Twelve impenetrable particles of unequal masses

Point particles of masses 1, 6, 6, 6, 1, 3, 6, 1, 4, 3, 4 and 4 keep that order in a hard box of length 1. H = −Σ(1/mᵢ)∂ᵢ², and ψ vanishes at every contact, so this is a billiard in a 12-simplex. Bound its ground energy E, in units of π².

Bounds are rounded outwards (lower ones down, upper ones up). Percentages come from the printed bounds.

Equal masses m are free fermions with E = 650/m, and adding mass lowers E, so 325/3 ≤ E ≤ 650.

Let s₀, …, s₁₂ be the gaps. Their product φ is positive, and its local energy Hφ/φ, whose minimum is a lower bound (Barta), is 2/(s₀s₁) + 1/(3s₁s₂) + 1/(3s₂s₃) + 1/(3s₃s₄) + 2/(s₄s₅) + 2/(3s₅s₆) + 1/(3s₆s₇) + 2/(s₇s₈) + 1/(2s₈s₉) + 2/(3s₉s₁₀) + 1/(2s₁₀s₁₁) + 1/(2s₁₁s₁₂). Apply AM–GM with the weights (8, 2, 3, 2, 7, 4, 2, 7, 2, 4, 3, 5)/49. The resulting monomial is least at s = (8, 10, 5, 5, 9, 11, 6, 9, 9, 6, 7, 8, 5)/98, so π²E ≥ 8×49³/(5¹⁵·6¹²·7²¹·8²⁶·9²⁷·10¹⁰·11¹¹·12¹⁷·18³·20⁵)^(1/49), or E ≥ 153.3.

Dropping the kinetic energy of every (k + 1)-th particle turns it into a wall that may stand anywhere. A block between walls costs e/length², and by Hölder the blocks together cost at least (Σ∛e)³. Unequal blocks are triangles and tetrahedra, certified by finite elements. Their e and all cube roots are rounded down.

k | frozen particles | blocks' masses and e | cost
1 | 1, 3, 5, 7, 9, 11 | (6) 1/6; (6) 1/6; (3) 1/3; (1) 1; (3) 1/3; (4) 1/4 | (0.550 + 0.550 + 0.693 + 1 + 0.693 + 0.629)³ ≥ 69.68
1 | 2, 4, 6, 8, 10, 12 | (1) 1; (6) 1/6; (1) 1; (6) 1/6; (4) 1/4; (4) 1/4 | (1 + 0.550 + 1 + 0.550 + 0.629 + 0.629)³ ≥ 82.76
2 | 1, 4, 7, 10 | (6, 6) 5/6; (1, 3) 3.111; (1, 4) 2.812; (4, 4) 5/4 | (0.941 + 1.459 + 1.411 + 1.077)³ ≥ 116.7
2 | 2, 5, 8, 11 | (1) 1; (6, 6) 5/6; (3, 6) 1.214; (4, 3) 1.450; (4) 1/4 | (1 + 0.941 + 1.066 + 1.131 + 0.629)³ ≥ 108.3
2 | 3, 6, 9, 12 | (1, 6) 2.475; (6, 1) 2.475; (6, 1) 2.475; (3, 4) 1.450 | (1.352 + 1.352 + 1.352 + 1.131)³ ≥ 139.5
3 | 1, 5, 9 | (6, 6, 6) 7/3; (3, 6, 1) 6.416; (3, 4, 4) 3.888 | (1.326 + 1.858 + 1.572)³ ≥ 107.5
3 | 2, 6, 10 | (1) 1; (6, 6, 1) 5.220; (6, 1, 4) 5.466; (4, 4) 5/4 | (1 + 1.734 + 1.761 + 1.077)³ ≥ 172.9
3 | 3, 7, 11 | (1, 6) 2.475; (6, 1, 3) 5.925; (1, 4, 3) 6.896; (4) 1/4 | (1.352 + 1.809 + 1.903 + 0.629)³ ≥ 184.5
3 | 4, 8, 12 | (1, 6, 6) 5.220; (1, 3, 6) 6.090; (4, 3, 4) 3.835 | (1.734 + 1.826 + 1.565)³ ≥ 134.6

Each particle moves in k of its k + 1 rows, so E ≥ 69.68 + 82.76 ≥ 152.4, E ≥ (116.7 + 108.3 + 139.5)/2 ≥ 182.2 and E ≥ (107.5 + 172.9 + 184.5 + 134.6)/3 ≥ 199.8. From above, try Πsᵃ, with a power a for each gap.

gap | adjacent Σ1/m | a | Σ(1/m)/(2a − 1) | mean s
s₀ | 1 | 3/2 | 1/2 | 4/50.5 = 0.079
s₁ | 1 + 1/6 = 7/6 | 7/4 | 7/15 | 4.5/50.5 = 0.089
s₂ | 1/6 + 1/6 = 1/3 | 5/4 | 2/9 | 3.5/50.5 = 0.069
s₃ | 1/6 + 1/6 = 1/3 | 5/4 | 2/9 | 3.5/50.5 = 0.069
s₄ | 1/6 + 1 = 7/6 | 7/4 | 7/15 | 4.5/50.5 = 0.089
s₅ | 1 + 1/3 = 4/3 | 7/4 | 8/15 | 4.5/50.5 = 0.089
s₆ | 1/3 + 1/6 = 1/2 | 5/4 | 1/3 | 3.5/50.5 = 0.069
s₇ | 1/6 + 1 = 7/6 | 7/4 | 7/15 | 4.5/50.5 = 0.089
s₈ | 1 + 1/4 = 5/4 | 7/4 | 1/2 | 4.5/50.5 = 0.089
s₉ | 1/4 + 1/3 = 7/12 | 5/4 | 7/18 | 3.5/50.5 = 0.069
s₁₀ | 1/3 + 1/4 = 7/12 | 5/4 | 7/18 | 3.5/50.5 = 0.069
s₁₁ | 1/4 + 1/4 = 1/2 | 5/4 | 1/3 | 3.5/50.5 = 0.069
s₁₂ | 1/4 | 1 | 1/4 | 3/50.5 = 0.059

With Σ(2a + 1) = 50.5 and the fourth column's sum, Dirichlet's integral gives π²E ≤ 49.5×48.5×(913/180)/4. A polynomial factor improves on it:

degree | terms | E ≤ | excess over 199.8 | time
0 | 1 | 308.5 | 54% | 7 ms
1 | 13 | 303.4 | 52% | 8 ms
2 | 91 | 277.7 | 39% | 20 ms
3 | 455 | 270.7 | 35% | 0.8 s

So 199.8 ≤ E ≤ 270.7, where the lower bound is that of k = 3. The last trial state has the mean gaps (0.084, 0.090, 0.061, 0.061, 0.090, 0.094, 0.069, 0.091, 0.093, 0.072, 0.072, 0.068, 0.055).